Choosing N-representability conditions beyond P, Q and G: 8 electrons in 7 orbitals of the anion C=C([CH2-])C

The anion C₄H₇⁻ (SMILES C=C([CH2-])C, with its heavy atoms numbered from the left). Bond lengths in Å: C1–C2, C2–C3 1.38; C1–H6, C3–H7 1.08. We keep 8 electrons in 7 delocalized RHF/6-31G* orbitals, named by their main parts, and freeze the other 24. Filled in the mean field: 1 = σ(C3–H7) − σ(C1–H6), 2 = σ(C3–H7) + σ(C1–H6), 3 = π(C1–C2) + π(C2–C3), 4 = π(C1–C2) − π(C2–C3). Empty: 5 = π*(C1–C2–C3), 6 = σ*(C3–H7) + σ*(C1–H6), 7 = σ*(C3–H7) − σ*(C1–H6).

H = Σ h_pq E_pq + ½ Σ (pq|rs)(E_pq E_rs − δ_qr E_ps), where E_pq = a_p†a_q + b_p†b_q, and a and b annihilate up and down electrons. Our bounds are for this finite model, defined by these rounded integrals, with h_pq = h_qp, (pq|rs) = (qp|rs) = (rs|pq) and all others zero. Repulsion integrals under 10 were replaced by their mean field. All energies are in millihartree.
h11 = −2597, h22 = −2601, h33 = −2302, h44 = −2153, h55 = −1964, h66 = −1749, h77 = −1736, h12 = −1, h16 = −101, h17 = −182, h26 = −197, h27 = 83, h34 = 23, h35 = −54, h45 = 14, h67 = −7
(11|11) = 459, (11|22) = 376, (11|33) = 289, (11|44) = 312, (11|55) = 300, (11|66) = 442, (11|77) = 352, (22|22) = 466, (22|33) = 293, (22|44) = 316, (22|55) = 302, (22|66) = 358, (22|77) = 446, (33|33) = 388, (33|44) = 345, (33|55) = 414, (33|66) = 300, (33|77) = 301, (44|44) = 359, (44|55) = 352, (44|66) = 320, (44|77) = 321, (55|55) = 474, (55|66) = 313, (55|77) = 313, (66|66) = 457, (66|77) = 355, (77|77) = 458
(12|12) = 220, (14|14) = 19, (15|15) = 11, (16|16) = 90, (17|17) = 63, (23|23) = 10, (24|24) = 18, (25|25) = 12, (26|26) = 64, (27|27) = 92, (34|34) = 104, (35|35) = 93, (45|45) = 78, (46|46) = 13, (47|47) = 12, (56|56) = 10, (67|67) = 191
(11|12) = 98, (11|34) = −49, (11|35) = 32, (11|45) = −43, (11|67) = 88, (22|12) = −97, (22|26) = 11, (22|34) = 38, (22|35) = 35, (22|45) = 36, (22|67) = −85, (33|16) = 24, (33|17) = 46, (33|26) = 47, (33|27) = −20, (33|35) = −43, (44|16) = 26, (44|17) = 51, (44|26) = 52, (44|27) = −22, (44|35) = 29, (55|16) = 26, (55|17) = 52, (55|26) = 53, (55|27) = −24, (55|35) = −73, (66|12) = 99, (66|26) = 10, (66|34) = −54, (66|35) = 33, (66|45) = −48, (66|67) = 99, (77|12) = −102, (77|26) = 13, (77|34) = 46, (77|35) = 34, (77|45) = 43, (77|67) = −99
(12|34) = −97, (12|45) = −88, (12|67) = 194, (13|24) = −12, (14|23) = −12, (14|25) = −13, (14|47) = 11, (14|56) = −11, (15|24) = −12, (15|46) = −10, (16|17) = 28, (16|26) = 33, (16|27) = 62, (16|34) = −33, (16|45) = −31, (17|26) = 63, (17|27) = −33, (17|35) = 10, (23|25) = 10, (24|46) = 12, (24|57) = −11, (25|47) = −10, (26|27) = −28, (26|35) = 11, (27|34) = −32, (27|45) = −30, (34|45) = 84, (34|67) = −98, (45|67) = −88, (47|56) = −10

How cheaply can we bound the energy E of the lowest singlet to within 0.15? The variational 2-RDM (two-electron reduced density matrix) lower bound, or bootstrap, is a semidefinite program. Its unknowns are the one- and two-body moments (expectation values), and it minimizes ⟨H⟩ under conditions that the true state meets. The moments that it finds, the minimizer, need not be those of any state. They can be taken real, and averaged over spin rotations and the changes of orbitals' signs that leave H unchanged. We start with the sum rules ⟨N⟩ = 8, ⟨E_pq N⟩ = 8⟨E_pq⟩ and ⟨S²⟩ = 0, and with ⟨O†O⟩ ≥ 0 for every O that removes two electrons (the P condition), adds two (Q) or moves one (G). At each step we try further conditions, going on to larger ones, up to a limit, if none gains much. We shortlist them by their results, and from that list keep the cheapest that meets the target, or else the cheapest that gains at least nine tenths as much as the best.

For orbital 1, say, α1 = a1†a1, β1 = b1†b1, α1′ = 1 − α1, n1 = E11, m1 = 2 − n1, S1 is its spin, and z1, s1 and d1 project on zero, single and double occupation. A configuration lists the number of electrons in each orbital. The upper bound comes from a trial state, here the lowest singlet eigenvector, at −10699.252. Its main configurations, with their weights rounded down, are 2222000 96.3%, 2220200 0.89%, 2202200 0.82%, 1122011 0.45%, 2022002 0.24%, 0222020 0.23%. Numbers are computed in floating point unless they are called proved. Proved bounds are rounded outwards. Unproved energies and gains can be off by 1 in their last digit, as we round them so that they add up. Working uses the printed numbers, an expectation value given without working uses the unrounded moments, and a 0 may be a small number rounded.

Step 1. P, Q and G give −10703.341, which leaves a gap of 4.089. We show a few of the moments, rounded, in units of 10⁻⁴. We mostly pick ones that differ a lot from the trial state's, or that a test below depends on.
moment | meaning | trial state | minimizer
m3n5 | holes in orbital 3 times electrons in π*(C1–C2–C3) | 352 | 460
m4n5 | holes in orbital 4 times electrons in π*(C1–C2–C3) | 397 | 500
m4n6 | holes in orbital 4 times electrons in orbital 6 | 21 | 128
n5n6 | electrons in π*(C1–C2–C3) times electrons in orbital 6 | 23 | 155
n6n7 | electrons in orbital 6 times electrons in orbital 7 | 59 | 194
E53² | a pair from orbital 3 to π*(C1–C2–C3) | −1812 | −2023
E54² | a pair from orbital 4 to π*(C1–C2–C3) | −1891 | −2075
Against the trial state, the minimizer changes the terms of H that move no electrons by +4.48. Among the others, it saves most on moving a pair from orbital 3 to π*(C1–C2–C3) (−1.96), then a pair from orbital 4 to π*(C1–C2–C3) (−1.43), then two electrons from orbitals 1 and 2 to orbitals 6 and 7 (−1.28).
With K = n5 + n6 + n7 electrons excited, ⟨K(K − 1)⟩/⟨K⟩ would be 1 for double excitations alone. It is 1.03 in the trial state and 1.92 in the minimizer, whose excitations come in larger bunches.

Erdahl's T1 condition is ⟨O†O + OO†⟩ ≥ 0 for any sum O of products of three annihilators. The three-body terms cancel. T2 is like T1, but for products of a creator followed by two annihilators. The negative eigenvalues of the whole T1 matrix, over spin orbitals, add up to −865 in those units, with most weight on products of the orbitals 345 (7%), 246 (6%), 455 (5%) and 247 (5%). Those of T2 add up to −5184, led by 4†45 (2%), 3†45 (2%), 4†35 (2%) and 5†26 (2%).

To find the numbered tests, we scan thousands of simple inequalities at the minimizer, and pick a few that it breaks, favouring short ones with a large estimated gain.

(1) X = m3 + m4 − n5, or 4 less the electrons in orbitals 3, 4 and 5, takes integer values, so X² ≥ X.
⟨X⟩ = ⟨m3 + m4 − n5⟩ = 238 + 258 − 470 = 26
⟨X²⟩ = ⟨m3 + m4 + n5 + 2 z3 + 2 z4 + 2 d5 + 2 m3m4 − 2 m3n5 − 2 m4n5⟩ = 238 + 258 + 470 + 2(112) + 2(124) + 2(214) + 2(31) − 2(460) − 2(500) = 8
⟨½X(X − 1)⟩ = ½(8) − ½(26) = −9, which is impossible. The trial state gives 2.5. Mixing in 9/11.5 ≈ 78% of the trial state would repair it, so alone it can close at most that much of the gap.

(2) An odd number of electrons in orbitals 3 and 4 leaves a net spin. With Y = m3 + m4 − 2 n5 + 1 and T = S3 − S4, Y + 2Tz is odd, so its square is at least 1, and averaging over rotations gives 3Y² + 4T² ≥ 3.
⟨Y²⟩ = ⟨1 + 3 m3 + 3 m4 + 2 z3 + 2 z4 + 8 d5 + 2 m3m4 − 4 m3n5 − 4 m4n5⟩ = 10000 + 3(238) + 3(258) + 2(112) + 2(124) + 8(214) + 2(31) − 4(460) − 4(500) = 9894
⟨T²⟩ = ⟨¾ s3 + ¾ s4 − 2 S3·S4⟩ = ¾(15) + ¾(11) − 2(1) = 17.5
⟨3Y² + 4T² − 3⟩ = 3(9894) + 4(17.5) − 30000 = −248, which is impossible. The trial state gives 52.

Three sets in braces give the orbitals for each of O's three factors. Doublet or quartet limits O to that spin. We can ask that a few orbitals have a positive reduced density matrix, with only the electron numbers and spins that the other orbitals can complete. Its higher moments are new unknowns, shared with any other condition on those orbitals.
A condition's cost is its number of Lagrange multipliers: one for an equation or inequality, and r(r + 1)/2 for each spin block with r rows, which makes 3724 for P, Q and G. Its least eigenvalue is that of its matrix at the current minimizer, in the moments' units, with a row for each distinct product of operators. Its gain is the rise in the bound when we add it and solve again. A density matrix has a row for each allowed state. Higher moments are chosen to make the least eigenvalue as large as possible, even where kept conditions share them.
To search for good orbitals for a type of condition, we estimate the gains of many choices, solve with up to three of the most promising, and list the best. Other candidates may just take the orbitals of a numbered test. In all we solve with 13 conditions, and list 5.
condition | cost | least eigenvalue | gain
(1) alone | 1 | – | 0.077
density matrix of {3,4,5} | 105 | −0.96 | 0.468
quartet T2 on {3,4}†{1,2,6,7}{2,3,4,6,7} | 406 | −14 | 0.432
T1 on {1,2}{4,6,7}{3,4,6,7} | 543 | −22 | 1.315
T2 on {3,4,5}†{1,2}{2,6,7} | 681 | −20 | 1.220
We keep T1 on {1,2}{4,6,7}{3,4,6,7}, and the gap falls to 2.774.

Step 2.
moment | meaning | trial state | minimizer
z4 | orbital 4 empty | 92 | 112
m4n5 | holes in orbital 4 times electrons in π*(C1–C2–C3) | 397 | 483
n5n6 | electrons in π*(C1–C2–C3) times electrons in orbital 6 | 23 | 117
n6n7 | electrons in orbital 6 times electrons in orbital 7 | 59 | 203
E54² | a pair from orbital 4 to π*(C1–C2–C3) | −1891 | −2015
⟨K(K − 1)⟩/⟨K⟩ is 1.89, against 1.03 in the trial state.

The negative eigenvalues of T1 add up to −698, led by 345 (10%), 455 (5%), 457 (5%) and 456 (5%). Those of T2 add up to −4439, led by 3†45 (3%), 4†45 (2%), 5†45 (2%) and 4†35 (2%).

(3) An odd number of electrons in orbitals 3 and 4 leaves a net spin. With Y = m3 + m4 − 2 n5 + 1 and T = S3 + S4, Y + 2Tz is odd, so 3Y² + 4T² ≥ 3.
⟨Y²⟩ = ⟨1 + 3 m3 + 3 m4 + 2 z3 + 2 z4 + 8 d5 + 2 m3m4 − 4 m3n5 − 4 m4n5⟩ = 10000 + 3(204) + 3(252) + 2(94) + 2(112) + 8(192) + 2(42) − 4(392) − 4(483) = 9900
⟨T²⟩ = ⟨¾ s3 + ¾ s4 + 2 S3·S4⟩ = ¾(17) + ¾(27) + 2(6) = 45
⟨3Y² + 4T² − 3⟩ = 3(9900) + 4(45) − 30000 = −120, which is impossible. The trial state gives 36. So alone it can close at most 120/156 ≈ 77% of the gap.

(4) This tests the amplitude for moving two electrons from orbital 2 and π*(C1–C2–C3) to orbitals 4 and 7 with the T2 operators u = b4†a4a5, v = b1†a4a6 and w = b2†a4a7, writing (u,v) for ⟨u†v + vu†⟩.
(u,u) = ⟨α4β4′α5 + α4′β4α5′⟩ = ⟨½ m4 − z4 + ⅔ S4·S5⟩ = ½(252) − 112 + ⅔(−15) = 4
(v,v) = ⟨β1′α4α6 + β1α4′α6′⟩ = ⟨½ m4 − ¼ m1m4 + ¼ m1n6 − ¼ m4n6 + ⅓ S1·S4 + ⅓ S1·S6 + ⅓ S4·S6⟩ = ½(252) − ¼(76) + ¼(250) − ¼(93) + ⅓(−7) + ⅓(−9) + ⅓(4) ≈ 142
(w,w) = ⟨β2′α4α7 + β2α4′α7′⟩ = ⟨½ m4 − ¼ m2m4 + ¼ m2n7 − ¼ m4n7 + ⅓ S2·S4 + ⅓ S2·S7 + ⅓ S4·S7⟩ = ½(252) − ¼(71) + ¼(249) − ¼(90) + ⅓(−8) + ⅓(−6) + ⅓(0) ≈ 143
(u,v) = ⟨−a6†b4†b1a5⟩ = ⟨−⅓ E41E65 − ⅙ E61E45⟩ = −⅓(168) − ⅙(−117) = −36.5
(u,w) = ⟨−a7†b4†b2a5⟩ = ⟨−⅓ E42E75 − ⅙ E72E45⟩ = −⅓(178) − ⅙(−126) ≈ −38
(v,w) = ⟨−a7†b1†b2a6⟩ = ⟨−⅓ E12E76 − ⅙ E72E16⟩ = −⅓(−79) − ⅙(50) = 18
For O = 5u + v + w, (O,O) = 25(4) + 142 + 143 + 10(−36.5) + 10(−38) + 2(18) = −324, which is impossible. The trial state gives 76. So alone it can close at most 324/400 ≈ 81% of the gap.

We solve with 15 conditions, and list 9.
condition | cost | least eigenvalue | gain
(3) alone | 1 | – | 0.037
(4) alone | 1 | – | 0.218
(3) for every choice of orbitals | 105 | – | 0.037
density matrix of {3,4,5} | 105 | −1.2 | 0.217
density matrices of {2,3,5} and {3,4,5} | 210 | −1.2 | 0.260
T2 on {1,2,4}†{4}{5,6,7} | 216 | −12 | 0.223
T1 on {4,5}{1,2,6,7}{1,2,6,7} | 606 | −13 | 0.380
T2 on {3,4,5}†{1,2}{2,6,7} | 681 | −22 | 0.713
T2 on {1,2,6,7}†{3,4,5}{3,4,5} | 744 | −27 | 0.365
We keep T2 on {3,4,5}†{1,2}{2,6,7}, and the gap falls to 2.061.

Step 3.
moment | meaning | trial state | minimizer
z4 | orbital 4 empty | 92 | 114
n5n6 | electrons in π*(C1–C2–C3) times electrons in orbital 6 | 23 | 120
n5n7 | electrons in π*(C1–C2–C3) times electrons in orbital 7 | 22 | 108
E54² | a pair from orbital 4 to π*(C1–C2–C3) | −1891 | −1975
E42E75 | electrons from orbital 2 to orbital 4 and from π*(C1–C2–C3) to orbital 7 | 119 | 154
⟨K(K − 1)⟩/⟨K⟩ is 1.68, against 1.03 in the trial state.

The negative eigenvalues of T1 add up to −448, led by 345 (12%), 355 (6%), 267 (6%) and 455 (5%). Those of T2 add up to −2932, led by 5†56 (2%), 4†35 (2%), 5†45 (2%) and 4†45 (2%).

(5) This tests the amplitude for moving two electrons from orbital 1 and π*(C1–C2–C3) to orbitals 4 and 6 with the T2 operators u = b4†a4a5, v = b4†a3a4, w = b1†a4a6 and x = b2†a4a7.
(u,u) = ⟨α4β4′α5 + α4′β4α5′⟩ = ⟨½ m4 − z4 + ⅔ S4·S5⟩ = 5
(v,v) = ⟨α3α4β4′ + α3′α4′β4⟩ = ⟨½ m4 − z4 + ⅔ S3·S4⟩ = 15
(w,w) = ⟨β1′α4α6 + β1α4′α6′⟩ = ⟨½ m4 − ¼ m1m4 + ¼ m1n6 − ¼ m4n6 + ⅓ S1·S4 + ⅓ S1·S6 + ⅓ S4·S6⟩ = 140
(x,x) = ⟨β2′α4α7 + β2α4′α7′⟩ = ⟨½ m4 − ¼ m2m4 + ¼ m2n7 − ¼ m4n7 + ⅓ S2·S4 + ⅓ S2·S7 + ⅓ S4·S7⟩ = 144
(u,v) = ⟨a5†a3α4′ − a5†a3β4′⟩ = ⟨−⅙ E53m4 + ⅓ E54E43⟩ = −7
(u,w) = ⟨−a6†b4†b1a5⟩ = ⟨−⅓ E41E65 − ⅙ E61E45⟩ = −31
(u,x) = ⟨−a7†b4†b2a5⟩ = ⟨−⅓ E42E75 − ⅙ E72E45⟩ = −31
(v,w) = ⟨a6†b4†b1a3⟩ = ⟨⅓ E41E63 + ⅙ E61E43⟩ = 0
(v,x) = ⟨a7†b4†b2a3⟩ = ⟨⅓ E42E73 + ⅙ E72E43⟩ = 0
(w,x) = ⟨−a7†b1†b2a6⟩ = ⟨−⅓ E12E76 − ⅙ E72E16⟩ = 25
For O = 6u + 2v + w + x, (O,O) = 36(5) + 4(15) + 140 + 144 + 24(−7) + 12(−31) + 12(−31) + 4(0) + 4(0) + 2(25) = −338, which is impossible. The trial state gives 57.

Braces limit O to some orbitals.
We solve with 31 conditions, and list 12. From a long list like this one we also drop some at random, but never the best of all.
condition | cost | least eigenvalue | gain
(5) with any coefficients | 10 | −8.4 | 0.269
density matrices of {2,3,5}, {3,4,5} and {3,5,6} | 315 | −1.2 | 0.219
T2 on {1,2,4}†{4}{3,5,6,7} | 378 | −8.5 | 0.269
quartet T2 on {1,2,4,7}†{1,5,6,7}{2,5,6,7} | 820 | −8.7 | 0.326
T2 on {3,4,5}†{3,4}{2,5,7} | 837 | −8.8 | 0.138
T1 on {1,3,4,5,6} | 875 | −15 | 0.149
density matrix of {2,4,5,7} | 902 | −0.35 | 0.160
density matrices of {2,4,5,7} and {3,5,6,7} | 1804 | −0.53 | 0.415
T1 on {1,2,4,5,6,7} | 2695 | −8.9 | 0.382
quartet T2 on {1,2,4,6}†{1,3,4,5,6,7}{2,3,4,5,6,7} | 3570 | −17 | 0.811
T2 on {2,3,4,5}†{2,3,4,5}{3,4,5,6} | 5098 | −12 | 0.158
all of T1 | 6958 | −23 | 1.327
We keep all of T1, and the gap falls to 0.734.

Step 4.
moment | meaning | trial state | minimizer
z3 | orbital 3 empty | 84 | 89
m1m2 | holes in orbital 1 times holes in orbital 2 | 62 | 154
n6n7 | electrons in orbital 6 times electrons in orbital 7 | 59 | 157
E21² | a pair from orbital 1 to orbital 2 | 60 | 34
E53n5 | an electron from orbital 3 to π*(C1–C2–C3), times electrons in π*(C1–C2–C3) | 49 | 52
Against the trial state, the minimizer changes the terms of H that move no electrons by −0.62. Among the others, it saves most on moving a pair from orbital 1 to orbital 2 (−0.57), then two electrons from orbitals 1 and 4 to π*(C1–C2–C3) and orbital 6 (−0.48), then a pair from orbital 6 to orbital 7 (−0.42).
⟨K(K − 1)⟩/⟨K⟩ is 1.49, against 1.03 in the trial state.

The negative eigenvalues of T2 add up to −598, led by 3†35 (3%), 4†45 (3%), 3†45 (3%) and 4†35 (3%).

(6) This tests the amplitude for moving an electron from orbital 3 to π*(C1–C2–C3) with the T2 operators u = b3†a3a5 and v = b5†a3a5.
(u,u) = ⟨α3β3′α5 + α3′β3α5′⟩ = ⟨½ m3 − z3 + ⅔ S3·S5⟩ = ½(191) − 89 + ⅔(−10) ≈ −0.2, which is already impossible
(v,v) = ⟨α3α5β5′ + α3′α5′β5⟩ = ⟨½ n5 − d5 + ⅔ S3·S5⟩ = ½(408) − 182 + ⅔(−10) ≈ 15.3
(u,v) = ⟨b5†b3α3′ − b5†b3α5⟩ = ⟨−½ E53n5 + ½ E53m3⟩ = −½(52) + ½(43) = −4.5
For O = 4u + v, (O,O) = 16(−0.2) + 15.3 + 8(−4.5) = −23.9, which is impossible. The trial state gives 4.4. So alone it can close at most 23.9/28.3 ≈ 84% of the gap.

Three-positivity is ⟨O†O⟩ ≥ 0 for every O with terms of degree one and three, with the three-body moments as new unknowns.
We solve with 10 conditions, and list 7.
condition | cost | least eigenvalue | gain
(6) alone | 1 | – | 0.008
(6) for every choice of orbitals | 42 | – | 0.008
density matrix of {1,3,5,7} | 902 | −0.06 | 0.023
three-positivity on {3,4,5} | 1094 | −1.4 | 0.017
quartet T2 on {1,2,4,6}†{1,3,4,5,6,7}{2,3,4,5,6,7} | 3570 | −3.3 | 0.106
quartet T2 on {1,2,3,4}†{1,3,4,5,6,7}{2,3,4,5,6,7} | 3570 | −3.2 | 0.153
quartet T2 | 10878 | −4.1 | 0.281
We keep quartet T2, and the gap falls to 0.453.

Step 5.
moment | meaning | trial state | minimizer
m1m2 | holes in orbital 1 times holes in orbital 2 | 62 | 167
m2n6 | holes in orbital 2 times electrons in orbital 6 | 123 | 206
n6n7 | electrons in orbital 6 times electrons in orbital 7 | 59 | 165
E21² | a pair from orbital 1 to orbital 2 | 60 | 32
E76² | a pair from orbital 6 to orbital 7 | 57 | 31
⟨K(K − 1)⟩/⟨K⟩ is 1.43, against 1.03 in the trial state.

The negative eigenvalues of T2 add up to −314, led by 7†27 (4%), 2†16 (4%), 1†27 (4%) and 6†27 (4%).

We solve with 6 conditions, and list 4.
condition | cost | least eigenvalue | gain
density matrix of {1,2,6,7} | 902 | −1.3 | 0.051
quartet T2 on {1,2,3,4}†{1,3,4,5,6,7}{2,3,4,5,6,7} | 3570 | 0.10 | 0.000
three-positivity on {1,2,6,7} | 5732 | −50 | 0.036
all of T2 | 69874 | −34 | 0.400
The last addition has cut the gain of quartet T2 on {1,2,3,4}†{1,3,4,5,6,7}{2,3,4,5,6,7} from 0.153 to 0.000. We keep all of T2, and the gap falls to 0.053.

T2′ extends T2 by letting each of its two squares add its own single annihilators, on any of the same orbitals, to O.
These five additions cost 88934, and meet the target. Leaving out each addition in turn would lose 0.000, 0.000, 0.000, 0.000 and 0.400. So quartet T2, the costliest that the target can spare, could now be dropped, which would save 10878 and leave a gap of 0.053. For comparison, P, Q and G would leave 0.748 with all of T1 at a cost of 6958, or 0.054 with all of T2′ at a cost of 74781.

For the conditions that we kept, the Lagrange multipliers write H as a constant plus terms with nonnegative expectation values (a sum-of-squares certificate, too long to print). Rounding them and the trial state, checking in exact arithmetic and rounding the result outwards proves −10699.306 ≤ E ≤ −10699.252.
Evaluating the certificate in the trial state shows where the remaining gap is, rounded so as to add up: 0.002 in Q, 0.020 in G and 0.031 in all of T2. The other conditions have under 0.001 each.